Raising a lower bound a few operators at a time: two C–C σ bonds and one C–O π bond of cyclobutanone with its C2–C5 bond stretched to 2.30 Å

Cyclobutanone (C₄H₆O, SMILES O=C1CCC1, with its heavy atoms numbered from the left), with its C2–C5 bond stretched from 1.51 to 2.30 Å. Bond lengths in Å: O–C2 1.17; C4–C5 1.53. We keep 6 electrons in 6 atom-centred combinations of RHF/6-31G orbitals, and freeze the other 32. They are 1 = sp(C4→C5), 2 = sp(C5→C4), 3 = sp(C2→C5), 4 = p(C5→C2), 5 = p(O), 6 = p(C2).

Let a_p and b_p remove an up and a down electron from orbital p, and E_pq = a_p†a_q + b_p†b_q. Then H = Σ h_pq E_pq + ½ Σ (pq|rs) (E_pq E_rs − δ_qr E_ps) is defined by these rounded integrals, with h_pq = h_qp and (pq|rs) = (qp|rs) = (rs|pq). Any others are set to zero. That can drop small repulsion integrals, apart from their mean field, which we add to h. With that and the rounding, this H is only a model of the active space. Energies are in millihartree.
h11 = −1882, h22 = −2084, h33 = −2037, h44 = −1992, h55 = −1925, h66 = −1942, h12 = −460, h13 = −5, h14 = −57, h15 = −3, h16 = 11, h23 = −26, h24 = −128, h26 = 1, h34 = −88, h35 = 2, h36 = 12, h45 = −1, h46 = 6, h56 = −163
(11|11) = 788, (11|22) = 484, (11|33) = 237, (11|44) = 344, (11|55) = 152, (11|66) = 225, (22|22) = 790, (22|33) = 259, (22|44) = 556, (22|55) = 157, (22|66) = 226, (33|33) = 643, (33|44) = 305, (33|55) = 370, (33|66) = 556, (44|44) = 560, (44|55) = 208, (44|66) = 257, (55|55) = 827, (55|66) = 374, (66|66) = 640
(12|12) = 13, (14|14) = 3, (24|24) = 55, (34|34) = 10, (35|35) = 4, (36|36) = 47, (45|45) = 2, (56|56) = 5
(11|12) = 14, (11|13) = −6, (11|14) = −4, (11|16) = 3, (11|24) = 14, (11|34) = 4, (11|36) = −5, (11|46) = −2, (11|56) = −4, (22|12) = 18, (22|13) = −2, (22|14) = 7, (22|23) = −2, (22|24) = 14, (22|34) = −6, (22|36) = −4, (22|56) = −3, (33|12) = 4, (33|13) = 4, (33|14) = 7, (33|24) = 27, (33|34) = −3, (33|36) = −2, (33|56) = −9, (44|14) = 10, (44|24) = 26, (44|36) = −4, (44|56) = −4, (55|13) = 4, (55|23) = −2, (55|24) = 10, (55|34) = −38, (55|56) = −16, (66|12) = 3, (66|13) = 4, (66|14) = 5, (66|16) = 2, (66|24) = 21, (66|34) = −11, (66|36) = −2, (66|56) = −6
(12|24) = 3, (13|24) = 2, (14|24) = 3, (23|24) = −3, (24|34) = 4, (24|36) = −2, (35|36) = −3, (35|45) = −3, (36|46) = 2

E₀ is the lowest energy of this finite-basis H for 6 electrons with total spin 0. ⟨H⟩ is linear in the moments γ_pq = ⟨E_pq⟩ and Γ(pq|rs) = ⟨E_pq E_rs⟩ − δ_qr γ_ps, the spin-free one- and two-electron reduced density matrices (RDMs). As H is real, we can take the state to be real, with γ_pq = γ_qp and Γ(pq|rs) = Γ(rs|pq) = Γ(qp|sr). Minimizing ⟨H⟩ over all values of the moments that meet a chosen set of necessary conditions is a semidefinite program, and gives a lower bound (the variational 2-RDM method, or bootstrap).

Our operators are the excitations E_pq, the triplet excitations M_pq = √6 b_p†a_q, the singlet pairs S_pq = b_q a_p + b_p a_q, the triplet pairs T_pq = √6 a_q a_p, the hole pairs S† and T†, and c_p = √2 a_p and c†. The square roots only clear fractions. Averaging a state over all directions of its spin leaves γ and Γ unchanged, so we always do so, for trial states too. Then γ and Γ determine the averages of our operators' products. Normal ordering gives
⟨E_pq†E_rs⟩ = δ_pr γ_qs + Γ(qp|rs)
⟨M_pq†M_rs⟩ = 3δ_pr γ_qs − Γ(qp|rs) − 2Γ(qs|rp)
⟨S_pq†S_rs⟩ = Γ(pr|qs) + Γ(ps|qr)
For holes, add 2δ_pq w_rs + 2δ_rs w_pq − δ_ps w_rq − δ_rq w_ps to each Γ(pq|rs), where w = δ − γ.

The N-representability conditions that we impose are:
- Sum rules, two for the number of electrons and one for the total spin: Σ γ_pp = 6, Σ_r Γ(pq|rr) = 5γ_pq and Σ_r Γ(pr|rq) = −γ_pq.
- Box bounds: 0 ≤ γ_pp ≤ 2, 0 ≤ Γ(pp|qq) ≤ 4, and any other γ is within ±1 and Γ within ±2.
- ⟨A†A⟩ ≥ 0 for each single operator A above.
- The square O†O has ⟨O†O⟩ ≥ 0 for every real combination O of the operators in a chosen basis, so that their moment matrix ⟨A†B⟩ is positive semidefinite. It has a block for each type of operator, and the constant 1 counts as type E. Complete blocks give the P (S, T), Q (S†, T†) and G (E, M) conditions.

This H is small enough to diagonalize, so we do that first. To make a trial state, we take the main kets of the exact lowest state, and optimize and round their amplitudes. This trial state, which we don't normalize, gives an upper bound. In its kets, pq creates the singlet pair a_p†b_q† + a_q†b_p†, and pp creates a_p†b_p†.
ψ = 100|12 34 55⟩ + 95|12 34 56⟩ + 83|11 34 55⟩ + 81|22 34 55⟩ + 79|11 34 56⟩ + 77|22 34 56⟩ + 64|12 33 55⟩ + 60|12 44 55⟩ + 60|22 33 55⟩ + 59|12 44 56⟩ + 57|11 44 55⟩ + 56|11 44 56⟩ + 50|12 33 56⟩ + 48|11 33 55⟩ + 47|22 33 56⟩ + 45|22 44 55⟩ + 44|22 44 56⟩ + 37|11 33 56⟩ + 35|12 34 66⟩ + 30|11 34 66⟩ + 29|22 34 66⟩ + 25|12 44 66⟩ + 24|11 44 66⟩ + 19|22 44 66⟩ + 17|12 33 66⟩ + 16|22 33 66⟩ + 13|11 33 66⟩ + 8|12 36 45⟩ + 7|11 36 45⟩ − 6|13 44 55⟩ + 6|22 36 45⟩ − 6|23 44 55⟩ + 5|13 24 55⟩ − 5|13 44 56⟩ + 4|13 24 56⟩ − 4|23 44 56⟩ − 3|12 55 66⟩ − 3|13 22 55⟩ − 3|14 22 55⟩ − 3|14 22 56⟩ − 3|22 55 66⟩ − 2|13 22 56⟩ + |11 24 56⟩ + |15 34 66⟩ − |16 34 55⟩ − |26 34 55⟩
Its energy is U ≈ −8385.630, and its correlation energy, counted from the determinant of its most occupied natural orbitals, is 82. The orbitals hold 1.01, 0.99, 0.97, 1.03, 1.32 and 0.68 electrons. By the gap we mean U minus the lower bound, and by a gain or loss a rise or fall of the lower bound. We also solve with complete blocks beforehand, and use that bound and E₀ to judge our progress and decide when to stop.

We start from 73 operators, and add 13 by a quick search that, after each solve, takes the candidate with the highest estimated gain per operator. That gives this basis:
Block E: all but E13, E23, E32, E35, E44, E45, E53, E54, E63 and E64
Block M: M11, M12, M15, M16, M21, M22, M25, M26, M44, M51, M52, M55, M56, M61, M62, M65, M66
Block S: all but S13, S14, S23, S24, S35, S36, S44, S45 and S46
Block S†: S11†, S12†, S15†, S16†, S22†, S25†, S26†, S55†, S56†, S66†
Block T: T12, T15, T16, T25, T26, T56
Block T†: T12†, T15†, T16†, T25†, T26†, T56†
Block c: all but c3 and c4
Block c†: all but c3† and c4†
The bound is then −8499.7.

At each step we look for single operators or small groups that would rule out the current minimizer, and shortlist them, mainly by cheap estimates that use ψ. We try each candidate by solving again, and keep the one that raises the bound most per operator. Those that we show or work through are picked afterwards: the winner, and a sample that favours large gains and violations. Choices are made before rounding, and ties or very near ties are broken arbitrarily. Gains, losses and computed bounds follow from the rounded gaps, so a very small gain or loss shows as zero. Moments, matrix entries, weights and other diagnostics are each rounded from unrounded values, so they can disagree in the last digits, or show as zero when small. Numbers are computed in floating point unless they are called proved. Proved bounds are rounded outwards, and the windows between them come from the printed numbers, as do percentages. By the minimizer we mean the optimal moments, taken near their analytic centre if they aren't unique.

The dual solution is a certificate: it writes ⟨H⟩ as the bound plus nonnegative terms, such as weighted squares. A term's slack is its value in ψ, so the slacks add up to the gap and show where the bound, or ψ, falls short. In a tight certificate, an operator's square can therefore have a large weight only if the operator nearly annihilates ψ. A certificate's split into squares isn't unique, so squares that we quote in different places can come from different splits. In tables, O combines the new operators, and perhaps some already in the basis, so that its square has a negative average at the minimizer.

Step 1. The gap is 114.1. We try 29 candidates, and show 6.
Slack in each block or other part of the certificate, leaving out any that rounds to zero: box bounds 40, E 63, M 5, S 6.
The off-diagonal moments that lower the minimizer's energy most, relative to ψ, are γ23 = 1 (0.00 in ψ; coefficient −52 in ⟨H⟩, counting every term with this moment), γ14 = 0.15 (0.01 in ψ; coefficient −114 in ⟨H⟩) and γ24 = 0.08 (0.03 in ψ; coefficient −256 in ⟨H⟩).
add | O | ⟨O†O⟩ | in ψ | gain
E13 | E13 + 0.9 E15 − 0.7 E16 | −1.6 | 0.61 | 35.9
E23 | E23 − 0.9 E22 | −3.9 | 1.6 | 21.4
E32 | E32 − 0.9 E22 + 0.4 E21 | −2.9 | 0.85 | 24.3
E35 | E35 + 0.8 E25 + 0.6 E33 | −2.1 | 1.6 | 2.7
S23 | S22 − S23 | −6.8 | 1.3 | 7.0
c3† | c3† − 0.8 c5† + 0.7 c2† | −1.0 | 2.0 | 19.4
We keep E13, which moves an electron from sp(C2→C5) to sp(C4→C5). The operator E13 − E14 takes an electron from the antibonding combination of sp(C2→C5) and p(C5→C2), φ3 − φ4 (where φ_p is orbital p), which holds only 0.11 electrons. So its square averages to only 0.11 in ψ, against 0.47 for E13 alone. The new certificate has E13 in the square of E13 − 0.94 E21 − 0.92 E12 − 0.66 E14 + 2.31 + …, with weight 21, and its cross terms with E13 supply −38 of the coefficient −52 of γ23 in ⟨H⟩.

Step 2. The gap is 78.2. We try 27 candidates, and show 10.
Slack by part: box bounds 20, E 47, M 4, S 7.
Terms with most slack, taking at most one from each block: the square of E33 + 0.62 E43 + 0.54 E66 − 2.71 + … with weight 72 has 16; 4.0(2 − Γ(23|55)) has 8.
(a) The minimizer has Γ(22|23) = 2 (0.01 in ψ; coefficient −4 in ⟨H⟩), γ22 = 0.99, Γ(22|22) = 0.36 and Γ(23|32) = −0.55. For O = E32 − 0.8 E22,
⟨O†O⟩ = [γ22 + Γ(23|32)] + 0.64[γ22 + Γ(22|22)] − 1.6Γ(22|23) = 0.44 + 0.86 − 3.20 = −1.90, against 1.4 in ψ.
Adding E32 gains 20.1.
(b) The minimizer has γ23 = 0.49, γ33 = 1.00 and Γ(22|33) = 1.02. For O = S22† − S23†,
⟨O†O⟩ = [4 − 4γ22 + 2Γ(22|22)] + [2 − γ22 − γ33 + Γ(22|33) + Γ(23|32)] − 2[2Γ(22|23) − 2γ23] = 0.76 + 0.48 − 6.04 = −4.80, against 1.4 in ψ.
Adding S23† gains 5.6.
(c) For O = M22 + M32,
⟨O†O⟩ = [3γ22 − 3Γ(22|22)] + [3γ22 − 2Γ(22|33) − Γ(23|32)] − 6Γ(22|23) = 1.89 + 1.48 − 12.00 = −8.63, against 3.2 in ψ.
Adding M32 gains 5.7.
Gains from other candidates: E23 → 19.5; M54 → 0.2; M64 → 1.0; S23 → 7.8; S35 → 0.0; S44 → 18.9; S44† → 6.2.
We keep E32, which moves an electron from sp(C5→C4) to sp(C2→C5). The operator E32 − E31 takes an electron from the antibonding combination of sp(C5→C4) and sp(C4→C5), φ2 − φ1, which holds only 0.017 electrons. So its square averages to only 0.019 in ψ, against 0.52 for E32 alone. The new certificate has E32 in the square of E32 − 0.97 E31 − 0.04 E22 − 0.23 + …, with weight 49, and its cross terms with E32 supply all of the coefficient −4 of Γ(22|23) in ⟨H⟩.

Step 3. The gap is 58.1. We try 29 candidates, and show 12.
Terms with most slack: the square of E33 + 0.75 E43 + 0.41 E11 − 2.35 + … with weight 47 has 15; the square of S33 + 0.89 S66 − 0.31 S34 + 0.16 S11 + … with weight 27 has 4.4; 2.0(2 + Γ(45|45)) has 4.0.
(a) The minimizer has Γ(45|45) = −2 (0.00 in ψ; coefficient 2 in ⟨H⟩), γ44 = 0.98, γ55 = 1.31, Γ(44|44) = 0.17 and Γ(55|55) = 0.71. For O = S44† + S55†,
⟨O†O⟩ = [4 − 4γ44 + 2Γ(44|44)] + [4 − 4γ55 + 2Γ(55|55)] + 4Γ(45|45) = 0.42 + 0.18 − 8.00 = −7.40, against 0.69 in ψ.
Adding S44† gains 5.9.
(b) For O = S44 + 0.9 S55,
⟨O†O⟩ = 2Γ(44|44) + 1.62Γ(55|55) + 3.6Γ(45|45) = 0.34 + 1.15 − 7.20 = −5.71, against 1.8 in ψ.
Adding S44 gains 17.4.
Gains from other candidates: E23 → 14.7; E63 → 2.7; M32 → 6.6; M34 → 11.1; M43 → 3.2; M45 and M54 → 4.1; M64 → 1.1; S23 → 4.1; S24 → 2.2; c3† and c4† → 7.0.
We keep S44, which takes a singlet pair from p(C5→C2). The operator S44 − S34 takes an electron from the antibonding combination of p(C5→C2) and sp(C2→C5), φ4 − φ3, which holds only 0.11 electrons. So its square averages to only 0.18 in ψ, against 0.62 for S44 alone. The new certificate has S44 in the square of S44 − 0.93 S34 + 0.82 S33 + 0.04 S55 + …, with weight 13, and its cross terms with S44 supply all of the coefficient 2 of Γ(45|45) in ⟨H⟩.

Step 4. The gap is 40.7. We try 29 candidates, and show 10.
Slack by part: E 30.1, M 3.6, S 6.5, S† 0.4, T† 0.1.
Terms with most slack: the square of E55 + 0.79 E66 + 0.77 E32 − 2.72 + … with weight 43 has 8; the square of S66 + 0.91 S33 − 0.42 S34 + 0.38 S44 + … with weight 20 has 5.
Off the diagonal, the energy is lowered most by γ23 = 0.34 (0.00 in ψ; coefficient −52 in ⟨H⟩), γ14 = 0.10 (0.01 in ψ; coefficient −114 in ⟨H⟩) and Γ(36|36) = −0.16 (0.00 in ψ; coefficient 47 in ⟨H⟩).
The minimizer has γ23 = 0.34 (0.00 in ψ; coefficient −52 in ⟨H⟩) and Γ(22|23) = 0.32 (0.01 in ψ; coefficient −4 in ⟨H⟩). For A = E23, B = E24, C = E22 and D = E33,
⟨A†A⟩ = γ33 + Γ(23|32) = 0.52
⟨A†B⟩ = γ34 + Γ(23|42) = 0.57, ⟨B†B⟩ = γ44 + Γ(24|42) = 0.48
⟨A†C⟩ = γ23 + Γ(22|23) = 0.66, ⟨B†C⟩ = γ24 + Γ(22|24) = 0.05, ⟨C†C⟩ = γ22 + Γ(22|22) = 1.39
⟨A†D⟩ = Γ(23|33) = −0.03, ⟨B†D⟩ = Γ(24|33) = 0.01, ⟨C†D⟩ = Γ(22|33) = 0.99, ⟨D†D⟩ = γ33 + Γ(33|33) = 1.20
So O = A − 0.7B − 0.6C + 0.4D has ⟨O†O⟩ = −0.61, against 0.37 in ψ.
Adding E23 gains 16.5.
Other candidates:
add | O | ⟨O†O⟩ | in ψ | gain
M13, M24 | M55 − 0.8 M13 − 0.8 M24 + 0.6 M65 | −3.1 | 0.42 | 13.2
M34 | M56 + 0.8 M34 + 0.5 M65 | −1.2 | 0.69 | 9.6
M43 | M56 + 0.8 M43 + 0.5 M65 | −1.4 | 0.50 | 6.6
M64 | M56 − 0.7 M64 − 0.6 M55 | −1.9 | 1.0 | 1.2
S24 | S24 − S33 | −0.45 | 1.0 | 3.1
S46 | S33 − S46 − 0.7 S44 | −1.0 | 0.46 | 0.3
S33† | S55† + 0.7 S33† + 0.5 S56† | −0.80 | 0.32 | 2.2
c3, c4 | c2 − 0.9 c1 − 0.9 c3 + 0.7 c4 | −0.43 | 0.20 | 9.7
c3†, c4† | c2† + 0.9 c1† + 0.8 c3† + 0.7 c4† | −0.44 | 0.16 | 9.4
We keep E23, which moves an electron from sp(C2→C5) to sp(C5→C4). The operator E23 + E13 puts an electron into the bonding combination of sp(C5→C4) and sp(C4→C5), φ2 + φ1, which already holds 1.98 electrons. So its square averages to only 0.024 in ψ, against 0.51 for E23 alone. The new certificate has E23 in the square of E22 + 0.95 E11 − 0.54 E23 − 0.39 E13 − 1.93 + …, with weight 58.

Step 5. The gap is 24.19. We try 29 candidates, and show 8.
Terms with most slack: the square of E55 + 0.69 E66 + 0.47 E22 − 2.58 + … with weight 208 has 6; the square of S66 + 0.77 S33 − 0.33 S34 + 0.28 S44 + … with weight 24 has 5.
Off the diagonal, the energy is lowered most by γ24 = 0.060 (0.029 in ψ; coefficient −256 in ⟨H⟩), Γ(36|36) = −0.16 (0.00 in ψ; coefficient 47 in ⟨H⟩) and Γ(36|63) = −0.45 (−0.38 in ψ; coefficient 47 in ⟨H⟩).
The minimizer has Γ(46|56) = −0.44 (0.00 in ψ; coefficient 0 in ⟨H⟩), Γ(44|55) = 1.29, Γ(45|54) = −0.78 and Γ(66|66) = 0.12. For O = S66 + 0.9 S45,
⟨O†O⟩ = 2Γ(66|66) + 0.81[Γ(44|55) + Γ(45|54)] + 3.6Γ(46|56) = 0.24 + 0.41 − 1.58 = −0.93, against 0.68 in ψ.
Adding S45 gains 0.31. The new minimizer satisfies this square mainly by moving Γ(46|56) from −0.44 to −0.02.
Other candidates:
add | O | ⟨O†O⟩ | in ψ | gain
E63 | E56 − 0.9 E55 − 0.9 E63 + 0.6 E66 | −0.73 | 0.56 | 2.34
E64 | E64 − 0.9 E11 + 0.9 E22 + 0.8 E12 − 0.8 E21 | −1.5 | 0.74 | 1.83
M34 | M56 + 0.8 M34 + 0.5 M65 | −1.2 | 0.69 | 5.36
M36 | M65 + 0.9 M55 + 0.8 M36 | −1.8 | 0.82 | 0.60
M64 | M56 − 0.7 M64 − 0.5 M55 | −1.6 | 1.0 | 1.17
S24 | S16 − S26 − 0.9 S24 | −0.90 | 0.39 | 0.60
S33† | S55† + 0.8 S33† + 0.5 S56† | −1.0 | 0.41 | 1.74
We keep M34, which moves an electron from p(C5→C2) to sp(C2→C5) and flips its spin. The operator M34 + M44 puts an electron into the bonding combination of sp(C2→C5) and p(C5→C2), φ3 + φ4, which already holds 1.89 electrons. So its square averages to only 0.29 in ψ, against 0.93 for M34 alone. The new certificate has M34 in the square of M66 + 0.97 M22 + 0.97 M55 + 0.45 M34 + 0.26 M44 + …, with weight 33, and its cross terms with M34 supply −29 of the coefficient −76 of Γ(34|55) in ⟨H⟩.

Step 6. The gap is 18.83. We try 29 candidates, and show 8.
The minimizer has Γ(12|46) = −0.50 (0.00 in ψ; coefficient 0 in ⟨H⟩) and Γ(22|46) = −0.42 (0.00 in ψ; coefficient 0 in ⟨H⟩). For A = M16, B = M26 and C = M24,
⟨A†A⟩ = 3γ66 − 2Γ(11|66) − Γ(16|61) = 1.04
⟨A†B⟩ = −2Γ(12|66) − Γ(16|62) = −1.03, ⟨B†B⟩ = 3γ66 − 2Γ(22|66) − Γ(26|62) = 1.07
⟨A†C⟩ = −2Γ(12|46) − Γ(16|42) = 0.96, ⟨B†C⟩ = 3γ46 − 2Γ(22|46) − Γ(24|62) = 0.44, ⟨C†C⟩ = 3γ44 − 2Γ(22|44) − Γ(24|42) = 1.64
So O = A + 0.9B − 0.6C has ⟨O†O⟩ = −1.0, against 0.63 in ψ.
Adding M24 gains 0.82.
Other candidates:
add | O | ⟨O†O⟩ | in ψ | gain
E63 | E56 − 0.9 E55 − 0.9 E63 + 0.6 E66 | −0.70 | 0.56 | 3.32
E63, E64 | E56 − 0.9 E63 + 0.8 E64 − 0.7 E55 | −1.4 | 0.23 | 4.17
M43 | M43 + 0.8 M55 − 0.7 M44 + 0.7 M65 | −0.35 | 0.037 | 1.42
M64 | M56 − 0.7 M64 − 0.5 M55 | −1.7 | 1.0 | 1.39
S45 | S66 + 0.9 S45 | −1.1 | 0.68 | 0.42
S34† | S55† + 0.8 S34† + 0.6 S56† | −2.4 | 1.0 | 1.74
S44† | S55† + 0.9 S44† + 0.6 S56† | −1.7 | 0.47 | 1.23
We keep E63, which moves an electron from sp(C2→C5) to p(C2).

Step 7. The gap is 15.51. We try 29 candidates.
Terms with most slack: the square of E55 − 0.38 E33 − 0.31 E56 − 0.43 + … with weight 130 has 2.9; the square of S33 + 0.95 S66 − 0.66 S34 + 0.3 S44 + … with weight 29 has 1.4; the square of M65 − 0.95 M66 − 0.76 M56 + 0.46 M55 + … with weight 34 has 1.2.
Off the diagonal, the energy is lowered most by γ24 = 0.062 (0.029 in ψ; coefficient −256 in ⟨H⟩), Γ(36|36) = −0.11 (0.00 in ψ; coefficient 47 in ⟨H⟩) and Γ(36|63) = −0.45 (−0.38 in ψ; coefficient 47 in ⟨H⟩).
As a check, we then solve for each operator not yet in block M, with these gains: M13 → 0.33; M14 → 0.11; M23 → 0.10; M24 → 0.40; M31 → 0.36; M32 → 0.01; M33 → 0.00; M35 → 0.00; M36 → 0.14; M41 → 0.40; M42 → 0.56; M43 → 1.05; M45 → 0.00; M46 → 0.41; M53 → 0.00; M54 → 0.00; M63 → 0.04; M64 → 0.30.
And for each not yet in block S†: S13† → 0.00; S14† → 0.00; S23† → 0.00; S24† → 0.00; S33† → 0.73; S34† → 0.31; S35† → 0.01; S36† → 0.00; S44† → 0.35; S45† → 0.24; S46† → 0.00.
And for each not yet in block T: T13 → 0.08; T14 → 0.06; T23 → 0.07; T24 → 0.02; T34 → 0.00; T35 → 0.00; T36 → 0.00; T45 → 0.11; T46 → 0.00.
The best of these is also the best of our candidates. We keep M43, which moves an electron from sp(C2→C5) to p(C5→C2) and flips its spin. To see why M43 and M44 go together, note that M43|12 33 56⟩ = M44|12 34 56⟩. These kets have amplitudes 50 and 95 in ψ, so they cancel in M43 − 0.53 M44. Its square averages to 0.028 in ψ, against 0.77 for M43 alone. The new certificate has M43 in the square of M43 − 0.9 M44 − 0.59 M22 − 0.53 M34 + …, with weight 11, and its cross terms with M43 supply −61 of the coefficient −176 of γ34 in ⟨H⟩.

Step 8. The gap is 14.46. We try 30 candidates, and show 8.
The minimizer has Γ(46|66) = −0.18 (0.00 in ψ; coefficient 0 in ⟨H⟩). For A = M46, B = M66, C = M65 and D = M45,
⟨A†A⟩ = 3γ66 − 2Γ(44|66) − Γ(46|64) = 0.84
⟨A†B⟩ = −3Γ(46|66) = 0.53, ⟨B†B⟩ = 3γ66 − 3Γ(66|66) = 1.79
⟨A†C⟩ = −3Γ(46|56) = −0.13, ⟨B†C⟩ = 3γ56 − 3Γ(56|66) = 1.95, ⟨C†C⟩ = 3γ55 − 2Γ(55|66) − Γ(56|65) = 2.14
⟨A†D⟩ = 3γ56 − 2Γ(44|56) − Γ(45|64) = 1.24, ⟨B†D⟩ = −Γ(45|66) − 2Γ(46|65) = −0.16, ⟨C†D⟩ = −Γ(45|56) − 2Γ(46|55) = −0.01, ⟨D†D⟩ = 3γ55 − 2Γ(44|55) − Γ(45|54) = 2.12
So O = A − B + 0.8C − 0.5D has ⟨O†O⟩ = −1.3, against 0.19 in ψ.
Adding M45 and M46 gains 0.53, and separately they gain 0.00 and 0.52.
Other candidates:
add | O | ⟨O†O⟩ | in ψ | gain
E45 | E36 + 0.7 E45 + 0.3 E63 | −0.16 | 0.11 | 1.85
E64 | E66 − 0.9 E63 + 0.9 E64 − 0.6 E65 | −0.59 | 0.25 | 0.68
M46 | M66 − 0.9 M65 − 0.6 M46 | −0.45 | 0.35 | 0.52
S14 | S26 − 0.9 S16 + 0.4 S14 | −0.11 | 0.10 | 0.08
S34† | S55† + 0.4 S56† + 0.2 S34† | −0.089 | 0.058 | 0.21
S44† | S55† + 0.4 S44† + 0.4 S56† | −0.13 | 0.082 | 0.69
T45 | T56 − 0.2 T45 | −0.030 | 0.088 | 0.08
We keep E45, which moves an electron from p(O) to p(C5→C2). Note that E36|12 44 56⟩ = −E45|12 34 55⟩. These kets have amplitudes 59 and 100 in ψ, so they cancel in E36 + 0.59 E45. Its square averages to 0.056 in ψ, against 0.31 for E36 alone. The new certificate has E45 in the square of E45 + 0.76 E36 − 0.57 E46 − 0.06 E41 + …, with weight 19, and its cross terms with E45 supply −2.2 of the coefficient −6 of γ15 in ⟨H⟩.

Step 9. The gap is 12.61. We try 30 candidates, and show 7.
add | O | ⟨O†O⟩ | in ψ | gain
E53 | E53 + 0.9 E36 + 0.9 E63 + 0.8 E46 | −0.66 | 0.11 | 0.56
E64 | E66 − 0.9 E63 + 0.9 E64 − 0.5 E65 | −0.26 | 0.26 | 0.92
M42 | M55 + 0.9 M65 + 0.8 M51 + 0.6 M61 − 0.4 M42 | −0.043 | 0.36 | 0.37
M46 | M43 + M56 − 0.5 M44 − 0.5 M46 + 0.4 M66 | −0.30 | 0.25 | 0.39
M54, M64 | M43 + 0.8 M54 − 0.6 M44 + 0.6 M64 | −0.45 | 0.11 | 0.48
S33†, S34† | S55† + 0.9 S33† + 0.6 S34† + 0.5 S56† | −1.0 | 0.02 | 1.76
T34† | T34† + T56† | −0.32 | 0.016 | 0.10
We keep E64, which moves an electron from p(C5→C2) to p(C2). Note that E63|12 33 55⟩ = E64|12 34 55⟩. These kets have amplitudes 64 and 100 in ψ, so they cancel in E63 − 0.64 E64. Its square averages to 0.14 in ψ, against 0.60 for E63 alone. The new certificate has E64 in the square of E66 + 0.95 E55 − 0.93 E63 + 0.69 E64 − 2.9 + …, with weight 3.0.

Step 10. The gap is 11.69. We try 29 candidates, and show 8.
Slack by part: E 7.6, M 1.5, S 2.2, S† 0.1, T† 0.3.
add | O | ⟨O†O⟩ | in ψ | gain
E53 | E36 + E53 + 0.9 E63 + 0.8 E46 | −0.53 | 0.12 | 1.04
E54 | E54 + 0.9 E36 + 0.8 E63 + 0.7 E46 | −0.21 | 0.12 | 0.66
M42 | M11 + M22 − 0.5 M55 − 0.5 M66 + 0.1 M42 − 0.05 M61 | −0.013 | 0.022 | 0.24
M54, M63 | M43 − 0.6 M44 + 0.5 M54 + 0.3 M63 | −0.13 | 0.10 | 0.06
S33† | S55† + 0.5 S33† + 0.4 S56† | −0.20 | 0.15 | 1.01
S33†, S34† | S55† + 0.9 S33† + 0.6 S34† + 0.5 S56† | −0.87 | 0.023 | 1.83
S45† | S55† − S66† − 0.7 S56† − 0.4 S45† | −0.024 | 0.054 | 0.02
T34† | T56† + 0.9 T34† | −0.079 | 0.014 | 0.04
We keep E53, which moves an electron from sp(C2→C5) to p(O). Note that E53|12 34 56⟩ = −E63|12 34 55⟩ and E53|12 36 45⟩ = −E63|12 34 55⟩. In ψ, |12 34 56⟩, |12 36 45⟩ and |12 34 55⟩ have amplitudes 95, 8 and 100, so they cancel in E53 + E63. Its square averages to 0.083 in ψ, against 0.38 for E53 alone. The new certificate has E53 in the square of E63 + 0.8 E53 − 0.33 E64 + 0.22 E36 + …, with weight 18.

Steps 11 to 17, showing only what we keep:
step | gap | add | O | ⟨O†O⟩ | in ψ | gain
11 | 10.65 | S34†, S44† | S55† − 0.9 S44† − 0.6 S34† + 0.4 S56† | −0.38 | 0.014 | 1.45
12 | 9.20 | S33† | S33† + 0.8 S56† + 0.8 S66† + 0.6 S34† | −0.11 | 0.017 | 0.46
13 | 8.74 | T34 | T34 − T56 | −0.070 | 0.013 | 0.68
14 | 8.06 | E54 | E54 − 0.9 E51 + 0.9 E52 + 0.7 E63 | −0.15 | 0.063 | 0.51
15 | 7.55 | E35 | E36 − 0.8 E33 − 0.6 E35 + 0.4 E34 + 0.3 E55 + 0.1 E65 | −0.029 | 0.10 | 0.27
16 | 7.28 | M41, M42 | M41 − 0.9 M42 + 0.9 M43 + 0.8 M34 + 0.8 M55 + 0.8 M66 | −0.18 | 0.092 | 0.48
17 | 6.80 | M13, M23 | M34 − 0.8 M13 − 0.8 M23 + 0.6 M44 | −0.14 | 0.059 | 0.47

With 20 operators added, the bound is −8391.96 and the gap is 6.33. We stop here, because little is left to gain in this way.

Gains from completing one block: E → 0.00; M → 0.51; S → 0.31; S† → 0.26; T → 0.13; T† → 0.19.
Completing every block, which gives all of P, Q and G, would leave a gap of 5.53. Adding the T1 and T2 conditions as well, ⟨O†O + OO†⟩ ≥ 0 for every cubic O, would leave 0.977.

To see which of the first 16 choices still matter, we take each out of the final basis in turn:
operators | gain when added | loss if removed now
E13 | 35.9 | 0.81
E32 | 20.1 | 0.66
S44 | 17.4 | 0.62
E23 | 16.5 | 1.75
M34 | 5.36 | 1.66
E63 | 3.32 | 0.94
M43 | 1.05 | 2.12
E45 | 1.85 | 0.44
E64 | 0.92 | 0.43
E53 | 1.04 | 0.23
S34†, S44† | 1.45 | 1.16
S33† | 0.46 | 0.79
T34 | 0.68 | 0.77
E54 | 0.51 | 0.28
E35 | 0.27 | 0.25
M41, M42 | 0.48 | 0.53

The sum-of-squares certificate for the conditions that we chose, rounded to rational numbers and verified in exact arithmetic, proves E₀ ≥ −8391.96. These are some of its main squares:
weight | operator | slack
487 | E11 − 0.32 E12 + 0.31 E21 − 1.69 + … | 0.2
434 | E55 + 0.57 E66 + 0.43 E33 − 1.85 + … | 0.5
258 | E22 + 0.42 E12 − 0.41 E21 − 0.87 + … | 0.3
180 | E33 + 0.78 E66 + 0.34 E56 − 1.78 + … | 0.4
64 | M22 − 0.44 M21 + 0.38 M12 + 0.33 M11 + … | 0.3
47 | M11 − 0.64 M12 + 0.55 M21 − 0.11 M43 + … | 0.2

With the trial state, we have proved −8391.96 ≤ E₀ ≤ −8385.62, a window of 6.34, or 7.7% of ψ's correlation energy. Our earlier diagonalization gave E₀ ≈ −8386.51, so the lower bound is off by 5.45 and the upper by 0.89.